Free energy of a spin-1 Heisenberg cluster of six sites

Quantum spins a, b, c, d, e, f of size 1 have H = ΣJ S·S′ = a·b + a·e + b·c + b·d + d·e + e·f + 2 (b·e + c·d). With ħ and Boltzmann's constant 1, bound F = −T ln Z at T = 3.

Bounds are rounded outwards (lower ones down, upper ones up), and the gaps between them come from the printed numbers.

There are 3⁶ = 729 states. With X = S(S + 1) = 2, the means mₙ of Hⁿ over them are m₁ = 0, m₂ = ΣJ²XX′/3 = (6×2² + 2×4×2²)/3 = 56/3 and, with three triangles, abe, bcd and bde, m₃ = (2/3)ΣΠ(JX) − ΣJ³XX′/6 = (2/3)(3×16) − 88/6 = 52/3. Exact integer traces give the next ones as 8048/9, 17660/9, 1593104/27, 15735188/81.

Adding angular momenta, b·(a + c + d) ≥ −4, e·(a + d + f) ≥ −4, 2 b·e ≥ −4 and 2 c·d ≥ −4, so H ≥ −16. Parallel spins give the ceiling 10.

Z/729 is the mean over the spectrum of φ(x) = exp(−(1/3)x), whose derivatives alternate in sign. A Gauss, Radau or Lobatto rule replaces the spectrum by a few weighted nodes with the same first K moments. It fixes none, one or both of those two ends as nodes, and the others are the roots of an orthogonal polynomial. By Hermite's remainder it overestimates Z if it has a node at −16, and otherwise underestimates it.
K = 2: Radau gives (7/103) φ(−16) + (96/103) φ(7/6) ≈ 14.08 + 0.63, so F ≥ −27.841.
   Radau gives (75/89) φ(−28/15) + (14/89) φ(10) ≈ 1.5700 + 0.0056, so F ≤ −21.138.
K = 3: Lobatto gives 0.024262 φ(−16) + 0.85837 φ(−97/106) + 0.11737 φ(10) ≈ 5.025 + 1.165 + 0.004, so F ≥ −25.246.
   Gauss, from the roots of 42x² − 39x − 784, gives 0.55342 φ(−3.8811) + 0.4466 φ(4.810) ≈ 2.0179 + 0.0899, so F ≤ −22.011.
K = 4: Radau, from the roots of 7944x² − 21678x − 131603, gives 0.007419 φ(−16) + 0.64021 φ(−2.9284) + 0.3524 φ(5.657) ≈ 1.5367 + 1.6992 + 0.0535, so F ≥ −23.348.
   Radau, from the roots of 4539x² + 13662x − 51358, gives 0.3615 φ(−5.190) + 0.5766 φ(2.180) + 0.06189 φ(10) ≈ 2.039 + 0.279 + 0.002, so F ≤ −22.299.
K = 5: Lobatto, from the roots of x² + 1.4623x − 12.731, gives 0.002576 φ(−16) + 0.444222 φ(−4.37334) + 0.5005 φ(2.911) + 0.05270 φ(10) ≈ 0.5336 + 1.9086 + 0.1897 + 0.0019, so F ≥ −22.681.
   Gauss, from the roots of x³ − 1.52604x² − 46.4877x + 11.1528, gives 0.230261 φ(−6.22704) + 0.5979 φ(0.2383) + 0.1718 φ(7.515) ≈ 1.8352 + 0.5522 + 0.0140, so F ≤ −22.403.
K = 6: Radau, from the roots of x³ − 3.3929x² − 41.393x + 42.080, gives 0.00092040 φ(−16) + 0.29802 φ(−5.5084) + 0.56034 φ(0.9622) + 0.14072 φ(7.939) ≈ 0.1906 + 1.8693 + 0.4066 + 0.0100, so F ≥ −22.496.
   Radau, from the roots of x³ + 3.5297x² − 31.270x − 46.052, gives 0.14674 φ(−7.0417) + 0.5326 φ(−1.346) + 0.2833 φ(4.858) + 0.03739 φ(10) ≈ 1.5344 + 0.8342 + 0.0561 + 0.0013, so F ≤ −22.433.

Twenty traces took 0.3 s. Gaps are relative to −T ln 729 − F, which is 2.67 at the last row's midpoint, and K = 11 is skipped.
K | F ≥ | F ≤ | gap
6 | −22.496 | −22.433 | 2.4%
7 | −22.453 | −22.441 | 0.45%
8 | −22.4449 | −22.4427 | 0.082%
9 | −22.44333 | −22.44300 | 0.012%
10 | −22.443114 | −22.443064 | 0.0019%
12 | −22.44307301 | −22.44307216 | 3.2×10⁻⁵%
For the lower bound at K = 6, the bond-by-bond floor −20 gives −22.541, and the floor −9.60 from a certified diagonalization gives −22.455.

The susceptibility has χT = tr M²e^(−H/T)/Z, with M = ΣSᶻ. The same rules bound that trace, on the spectrum weighted by M², and it is divided by the opposite bound on Z. The mean of M² over all states is ΣX/3 = 4, that of M²H is (2/9)ΣJXX′ = 80/9, and higher powers of H give 2680/27, 15104/27, 483592/81, 10736480/243. With K = 12:
T | F ≥ | F ≤ | χT ≥ | χT ≤
12 | −79.855 | −79.854 | 3.343 | 3.344
6 | −41.005 | −41.004 | 2.842 | 2.843
3 | −22.444 | −22.443 | 2.178 | 2.179
3/2 | −14.321 | −14.319 | 1.555 | 1.559
3/4 | −11.65 | −11.24 | 0.68 | 2.74